The second electron miniband of a nonpolar GaN/AlGaN superlattice with six layers in 9.9 nm

At zero in-plane momentum, an electron's envelope u(z) has H = −(d/dz) p (d/dz) + V, with p = (38.1/m) meV nm² for a relative mass m. These model layers repeat without end:

layer | material | d (nm) | V (meV) | m
1 | Al0.25Ga0.75N | 1.5 | 400 | 0.23
2 | GaN | 1.5 | 0 | 0.2
3 | Al0.5Ga0.5N | 1.2 | 850 | 0.26
4 | GaN | 2.5 | 0 | 0.2
5 | Al0.25Ga0.75N | 1.2 | 400 | 0.23
6 | GaN | 2 | 0 | 0.2

Enclose miniband 2 for all Bloch vectors, in meV.

All bounds are rounded outwards (lower ones down, upper ones up). Widths, gaps and percentages come from the printed bounds.

A free (Neumann) cut lets u jump, so it can only lower the levels. A hard (Dirichlet) one forces u = 0, and can only raise them. Neither leaves any dependence on the Bloch vector. Cutting all six interfaces leaves boxes with levels V + p(jπ/d)², from j = 0 if free and j = 1 if hard. Here p ≈ 165.652, 190.50, 146.54, 190.50, 165.652, 190.50 and pπ²/d² ≈ 726.63, 835.63, 1004.4, 300.83, 1135.4, 470.04. Rounded outwards, the free levels start 0, 0, 0 and the hard ones 301, 471, 836.

Cutting through the middles of layers 1, 3 and 5 leaves three wells.

between layers | lowest free levels ≥ | lowest hard levels ≤
1 and 3 | 195.1 | 278.7
3 and 5 | 109.3, 418.4 | 151.5, 604.8
5 and 1 | 118.5, 428.9 | 189.0, 746.6

Sorted, these put miniband 2 in [118.5, 189.0] and miniband 3 above 195.1, which proves a gap between them.

Each level is certified by a count. A layer's solution with end values u and w gives ⟨H − E⟩ = a(u² + w²) − 2buw, where q = √(|E − V|/p), a = pq cot qd and b = pq/sin qd (hyperbolic if E < V). Adding these forms gives an exact Schur complement, a cyclic matrix in which neighbouring interfaces couple by −b (the last by +b if u is antiperiodic). So the levels below E number Σ ⌊qd/π⌋, over layers with E > V, plus that matrix's negative pivots (Wittrick–Williams).

By Floquet theory the bottom of miniband 2 is the second antiperiodic level. At E = 155.2, with p and q unrounded in the later columns:

layer | E − V | q | qd | a | b
1 | −244.8 | 1.2156 | 1.823 | 212.155 | 66.770
2 | 155.2 | 0.9026 | 1.354 | 37.889 | 176.071
3 | −694.8 | 2.1775 | 2.613 | 322.533 | 47.041
4 | 155.2 | 0.9026 | 2.257 | −140.681 | 222.164
5 | −244.8 | 1.2156 | 1.459 | 224.394 | 99.000
6 | 155.2 | 0.9026 | 1.805 | −41.062 | 176.781

From the interface before layer 1, the diagonal is 171.093, 250.044, 360.422, 181.852, 83.713, 183.332 and the corner entry 176.781. These rounded entries have pivots 171, 224, 222, 172, −203, 0.22, of the same signs as the exact ones, so the count is 0 + 1 = 1 and the bottom is above 155.2.

The top of miniband 2 is the second periodic level. At E = 158.4:

layer | E − V | q | qd | a | b
1 | −241.6 | 1.2077 | 1.812 | 211.03 | 67.17
2 | 158.4 | 0.9119 | 1.368 | 35.76 | 177.35
3 | −691.6 | 2.1725 | 2.607 | 321.83 | 47.22
4 | 158.4 | 0.9119 | 2.280 | −148.97 | 228.84
5 | −241.6 | 1.2077 | 1.449 | 223.39 | 99.41
6 | 158.4 | 0.9119 | 1.824 | −44.90 | 179.42

From the interface before layer 1, the diagonal is 166.13, 246.79, 357.59, 172.86, 74.42, 178.49 and the corner entry −179.42. These rounded entries have pivots 166, 220, 214, 162, −248, −0.51, of the same signs as the exact ones, so the count is 0 + 2 = 2 and the top is below 158.4.

Bisecting on the same count gives the levels for each choice of cut:

cut at | bottom ≥ | top ≤ | excess over the last row's width | time
every interface | 0 | 471 | 1.5×10⁴% | –
every barrier | 118.5 | 189.0 | 2152% | 0.3 s
middle of layer 1 only | 149.5 | 172.9 | 648% | 94 ms on average
middle of layer 2 only | 151.47 | 160.08 | 175% | –
middle of layer 3 only | 154.89 | 159.18 | 37% | –
middle of layer 4 only | 144.1 | 234.4 | 2785% | –
middle of layer 5 only | 127.5 | 164.4 | 1079% | –
middle of layer 6 only | 142.5 | 227.7 | 2622% | –
no cut | 155.22 | 158.35 | – | 60 ms

The free cut in layer 5 loses about 28 at the bottom. Adding γu² just after it and subtracting γu² just before it changes nothing in the uncut crystal, but makes the bound 150.98 at γ = 390, 155.22 at γ = 780 and 150.33 at γ = 1600 meV nm. These γ are chosen from the uncut crystal's edge state, as about half, once and twice its p(du/dz)/u ≈ 778 there.

With no cut, the bottom is also at most 155.23 and the top at least 158.34, so the width lies in [3.11, 3.13]. Miniband 1 ends in [118.79, 118.80], so the gap below lies in [36.42, 36.44]. Miniband 3 starts in [234.35, 234.36], so the gap above lies in [76.00, 76.02].